Forces and potentials from energy bounds for ¹Σg⁺, ³Σu⁺ and ¹Σu⁺ in Be₂H⁷⁺ (line, R = 0.8 bohr)

Two electrons move in the continuum around fixed nuclei: Be(1), H and Be(2) lie on a line in that order, with spacing R, where R = 0.8. In atomic units Ĥ = h₁ + h₂ + 1/r₁₂, with h = −∇²/2 − 4/r_Be(1) − 1/r_H − 4/r_Be(2). Energies omit the nuclear repulsion, 2·4/0.8 + 16/1.6 = 20. The point group is D∞h, of whose rotations about the z axis only multiples of 45° are used to sort the states. In each of the sectors ¹Σg⁺ (totally symmetric), ³Σu⁺ (transforming like z) and ¹Σu⁺, the levels are E₀ ≤ E₁ ≤ …, with each multiplet counted once. What does an enclosure of E₀ prove about the exact state?

Bounds are rounded outwards (lower ones and ρ down, upper ones up), and the factor 2λ + 2c − s is rounded up. Relative widths come from the printed numbers.

Certified lower bounds on the levels of h include −12.028 (1σg), −11.647 (1σu), −6.779 (2σg) and −4.663 (3σg). Their sums bound the levels of Ĥ, as the repulsion is positive. Bazley's projection, 1/r₁₂ ≥ (Q r₁₂ Q)⁻¹ with Q spanned by the pairs of 22 orbitals, restores part of it:

sector | some low configurations without repulsion | Bazley's E₀ ≥ | Bazley's E₁ ≥
¹Σg⁺ | (1σg)² −24.056, (1σu)² −23.294, 1σg 2σg −18.807 | −23.100 | −21.506
³Σu⁺ | 1σg 1σu −23.675, 1σu 2σg −18.426, 1σu 3σg −16.310 | −23.003 | −17.458
¹Σu⁺ | 1σg 1σu −23.675, 1σu 2σg −18.426, 1σu 3σg −16.310 | −21.614 | −17.258

A normalized ψ of K correlated Gaussians has λ = ⟨Ĥ⟩ and r = (Ĥ − λ)ψ. Even with half its kinetic energy, h is certified to stay above −23. So with T the electrons' kinetic energy and any s > 0, Ĥ + c ≥ (T + s)/2 for c = 46 + s/2. Given ρ ≤ E₁ and μ ≥ ⟨r|(Ĥ + c)⁻¹|r⟩, the weighted Temple inequality bounds λ − E₀ by ε = μ(ρ + c)/(ρ − λ). Where Bazley's bound on E₀ is closer, ε is the distance to that. The part χ of ψ orthogonal to the exact state lies above ρ and has ⟨χ|Ĥ − E₀|χ⟩ ≤ ε, so ‖χ‖² ≤ b = ε/(ρ − λ) and ⟨χ|T|χ⟩ ≤ τ = 2ε + (2λ + 2c − s)b. By hydrogen's inequality ⟨χ|1/r|χ⟩ ≤ ‖χ‖‖∇χ‖, its 1/r₁₂ is at most √(bτ), and its Σ1/r over both electrons twice that. For an operator A ≥ 0, √⟨A⟩ obeys the triangle inequality, so the exact mean lies between the two values (√⟨ψ|A|ψ⟩ ± √⟨χ|A|χ⟩)², once the larger is divided by 1 − b. Each step is rounded outwards, with μ covering the rounding of λ, and each ± has one more unit in its last digit for the rounding of the root before it.

¹Σg⁺ has ρ = −21.506, s = 10 and c = 51. Some smaller bases give:

K | λ | μ | ε | b | τ | √(T in ψ) ± √τ | exact T
32 | −23.0826 | 0.00184 | 0.0174 | 0.0111 | 0.544 | 3.891 ± 0.739 | [9, 22]
64 | −23.08329 | 0.000131 | 0.00245 | 0.00156 | 0.0765 | 3.891 ± 0.278 | [13.0, 17.5]
128 | −23.083336 | 1.10×10⁻⁵ | 0.000206 | 0.000131 | 0.00642 | 3.8906 ± 0.0803 | [14.5, 15.8]

At K = 256 (31 s), λ = −23.0833394 and μ = 2.11×10⁻⁶. Rounding up, ε = 0.0000395, b = 0.0000395/1.5773394 = 2.51×10⁻⁵, τ = 2·0.0000395 + 45.84·2.51×10⁻⁵ = 0.00123 and √(bτ) = 0.000176.

A | mean in ψ | its root ± √(bound in χ) | exact mean | relative width
T | 15.13639 | 3.8906 ± 0.0352 | [14.86, 15.42] | 3.7%
1/r₁₂ | 0.74811 | 0.8649 ± 0.0134 | [0.725, 0.772] | 6.3%
Σ1/r_Be(1) | 4.52710 | 2.1277 ± 0.0189 | [4.44, 4.61] | 3.8%
Σ1/r_H | 2.75101 | 1.6586 ± 0.0189 | [2.68, 2.82] | 5.1%

³Σu⁺ has ρ = −17.458, s = 10 and c = 51. Some smaller bases give:

K | λ | μ | ε | b | τ | √(T in ψ) ± √τ | exact T
16 | −22.9932 | 0.00470 | 0.0098 | 0.00178 | 0.102 | 3.984 ± 0.321 | [13.4, 18.6]
32 | −22.99503 | 0.000513 | 0.00311 | 0.000562 | 0.0321 | 3.983 ± 0.181 | [14.4, 17.4]
64 | −22.995221 | 3.98×10⁻⁵ | 0.000242 | 4.38×10⁻⁵ | 0.00250 | 3.9834 ± 0.0501 | [15.47, 16.27]

At K = 128 (8.5 s), λ = −22.9952344 and μ = 3.71×10⁻⁶. Rounding up, ε = 0.0000225, b = 0.0000225/5.5372344 = 4.07×10⁻⁶, τ = 2·0.0000225 + 46.01·4.07×10⁻⁶ = 0.000233 and √(bτ) = 3.08×10⁻⁵.

A | mean in ψ | its root ± √(bound in χ) | exact mean | relative width
T | 15.86711 | 3.9834 ± 0.0154 | [15.74, 16.00] | 1.6%
1/r₁₂ | 0.670042 | 0.81856 ± 0.00556 | [0.660, 0.680] | 3.0%
Σ1/r_Be(1) | 4.607811 | 2.14658 ± 0.00786 | [4.574, 4.642] | 1.5%
Σ1/r_H | 2.669897 | 1.63398 ± 0.00786 | [2.644, 2.696] | 1.9%

¹Σu⁺ has ρ = −17.258, s = 10 and c = 51. Some smaller bases give:

K | λ | μ | ε | b | τ | √(T in ψ) ± √τ | exact T
32 | −21.3757 | 0.00173 | 0.0142 | 0.00345 | 0.199 | 3.679 ± 0.448 | [10.4, 17.1]
64 | −21.37638 | 0.000146 | 0.00120 | 0.000292 | 0.0168 | 3.679 ± 0.131 | [12.5, 14.6]
128 | −21.3764296 | 9.22×10⁻⁶ | 0.0000756 | 1.84×10⁻⁵ | 0.00106 | 3.6787 ± 0.0327 | [13.29, 13.78]

At K = 256 (37 s), λ = −21.3764325 and μ = 1.71×10⁻⁶. Rounding up, ε = 0.0000141, b = 0.0000141/4.1184325 = 3.43×10⁻⁶, τ = 2·0.0000141 + 49.25·3.43×10⁻⁶ = 0.000198 and √(bτ) = 2.61×10⁻⁵.

A | mean in ψ | its root ± √(bound in χ) | exact mean | relative width
T | 13.53305 | 3.6787 ± 0.0142 | [13.42, 13.64] | 1.6%
1/r₁₂ | 2.135824 | 1.46145 ± 0.00512 | [2.120, 2.151] | 1.5%
Σ1/r_Be(1) | 4.283471 | 2.06965 ± 0.00724 | [4.253, 4.314] | 1.4%
Σ1/r_H | 2.777537 | 1.66659 ± 0.00724 | [2.753, 2.802] | 1.8%

The total energy E is E₀ ∈ [λ − ε, λ] plus the centres' own 20. The virial theorem gives the force on a uniform stretch, −R dE/dR = E + ⟨T⟩:

state | E | E + ⟨T⟩ | dE/dR | the frame tends to
¹Σg⁺ | [−3.0834, −3.0833] | [11.7766, 12.3367] | [−15.43, −14.72] | expand
³Σu⁺ | [−2.9953, −2.9952] | [12.7447, 13.0048] | [−16.26, −15.93] | expand
¹Σu⁺ | [−1.3765, −1.3764] | [12.0435, 12.2636] | [−15.33, −15.05] | expand

The exact means are ordered (with chains of overlapping ones in braces) as follows.
T: ¹Σu⁺ < ¹Σg⁺ < ³Σu⁺
1/r₁₂: ³Σu⁺ < ¹Σg⁺ < ¹Σu⁺
Σ1/r_Be(1): ¹Σu⁺ < {¹Σg⁺, ³Σu⁺}
Σ1/r_H: {³Σu⁺, ¹Σg⁺, ¹Σu⁺}, where ³Σu⁺ lies below ¹Σu⁺